A strict-correlation bound on the ground state of four electrons hopping on 5 sites of a triangular lattice

A finite lattice model has four spin-½ electrons, at most two per site. Along two unit vectors at 60°, the sites are A (3,0), B (1,1), C (2,1), D (3,1), E (0,2):

      A
   B C D
  E

The Coulomb pair energy 60/r is rounded to w = 60, 35, 30, 23 at squared distances r² = 1, 3, 4, 7. A pair on one site has w = 90. An attraction −w to A (−90 on the site itself) gives the rounded site energies v = A −90, B −35, C −60, D −60, E −23. With n_i counting the particles on site i, the Hamiltonian is Ĥ = T + Σ v_i n_i + W, where W is the total repulsion and T hops with amplitude −t = −15 along the bonds AC, AD, BC, BE, CD. E₀ is its lowest eigenvalue.

Bounds are rounded outwards (lower ones down, upper ones up). Gaps come from the printed numbers.

The pair energies are
   A  B  C  D  E
A 90 35 60 60 23
B    90 60 30 60
C       90 60 35
D          90 23
E             90

Upper bounds. Without hopping, the best configuration (list of occupied sites) is AADE, with repulsion 90 + 60 + 23 + 60 + 23 + 23 = 279 and site energy −263, so E₀ ≤ 16. A trial vector from diagonalizing 100 states of least |S_z| gives E₀ ≤ −38.29, with ⟨n⟩ = A 1.25, B 0.79, C 0.35, D 0.61, E 1.01 (rounding makes them total 4.01). Gaps are relative to the 54.29 that hopping gains.

Lower bounds. For any potential u, Ĥ = (T + Σ (v_i + u_i) n_i) + (W − Σ u_i n_i). The first part describes free fermions, and is at least the sum of its lowest filled levels, which are rounded down here. The second is classical, and is at least its minimum over the 45 configurations.
1. Take u = 0. The filled levels sum to −2·105.59 − 2·64.04 = −339.26. The classical minimum is 231, at ABDE. So E₀ ≥ −108.26 (gap 129%).
2. Take u = −v, which leaves bare hopping. The filled levels sum to −2·33.22 − 2·15.00 = −96.44. The classical minimum is 279 − 263 = 16, at AADE. So E₀ ≥ −80.44 (gap 78%).
3. Take the mean field of the trial occupations, Σ_{j≠i} w_ij ⟨n_j⟩ + 45⟨n_i⟩, rounded and shifted: u = (17, 31, 62, 22, 0). The filled levels sum to −2·83.16 − 2·35.24 = −236.80. The classical minimum is 268 − 115 = 153, at BCDE. So E₀ ≥ −83.80 (gap 84%).
4. Maximize over u, which is Kohn–Sham theory with the strictly correlated functional, and round: u = (39, 21, 51, 9, 0). The filled levels sum to −2·73.46 − 2·36.27 = −219.46. The classical minimum is 291 − 129 = 162, at AACE (tied with ABCE, ABDE, ACCE and ACDE). So E₀ ≥ −57.46 (gap 35%).

Before u is rounded, mixtures of the free ground states and of the classical minima share one density, A 1.00, B 0.81, C 0.32, D 0.88, E 1.00 (uncertified; rounding makes them total 4.01). The gap of 19.17 has two sources: the trial vector lies 6.91 above step 4's sum of levels and 12.26 above its classical minimum. Eight of the vector's likeliest configurations are
configuration | repulsion W | Σu | W − Σu above its minimum | probability
ABDE | 35 + 60 + 23 + 30 + 60 + 23 = 231 | 69 | 0 | 0.279
AABE | 90 + 35 + 23 + 35 + 23 + 60 = 266 | 99 | 5 | 0.181
ACDE | 60 + 60 + 23 + 60 + 35 + 23 = 261 | 99 | 0 | 0.079
ABCE | 35 + 60 + 23 + 60 + 60 + 35 = 273 | 111 | 0 | 0.067
AACE | 90 + 60 + 23 + 60 + 23 + 35 = 291 | 129 | 0 | 0.061
ADEE | 60 + 23 + 23 + 23 + 23 + 90 = 242 | 48 | 32 | 0.059
ABBD | 35 + 35 + 60 + 90 + 30 + 30 = 280 | 90 | 28 | 0.046
AAEE | 90 + 23 + 23 + 23 + 23 + 90 = 272 | 78 | 32 | 0.042

Changing the hopping, with u optimized anew and each gap relative to that hopping's gain:
t | E₀ ≥, with u = 0 | E₀ ≥, best u | E₀ ≤ | gap
1 | −71.1 | 15.079 | 15.673 | 182%
3 | −75.4 | 7.88 | 13.25 | 195%
10 | −92.7 | −30.09 | −12.57 | 61%
15 | −108.3 | −57.46 | −38.29 | 35%
30 | −180.9 | −147.88 | −124.67 | 16%
100 | −619.3 | −587.30 | −563.80 | 4.1%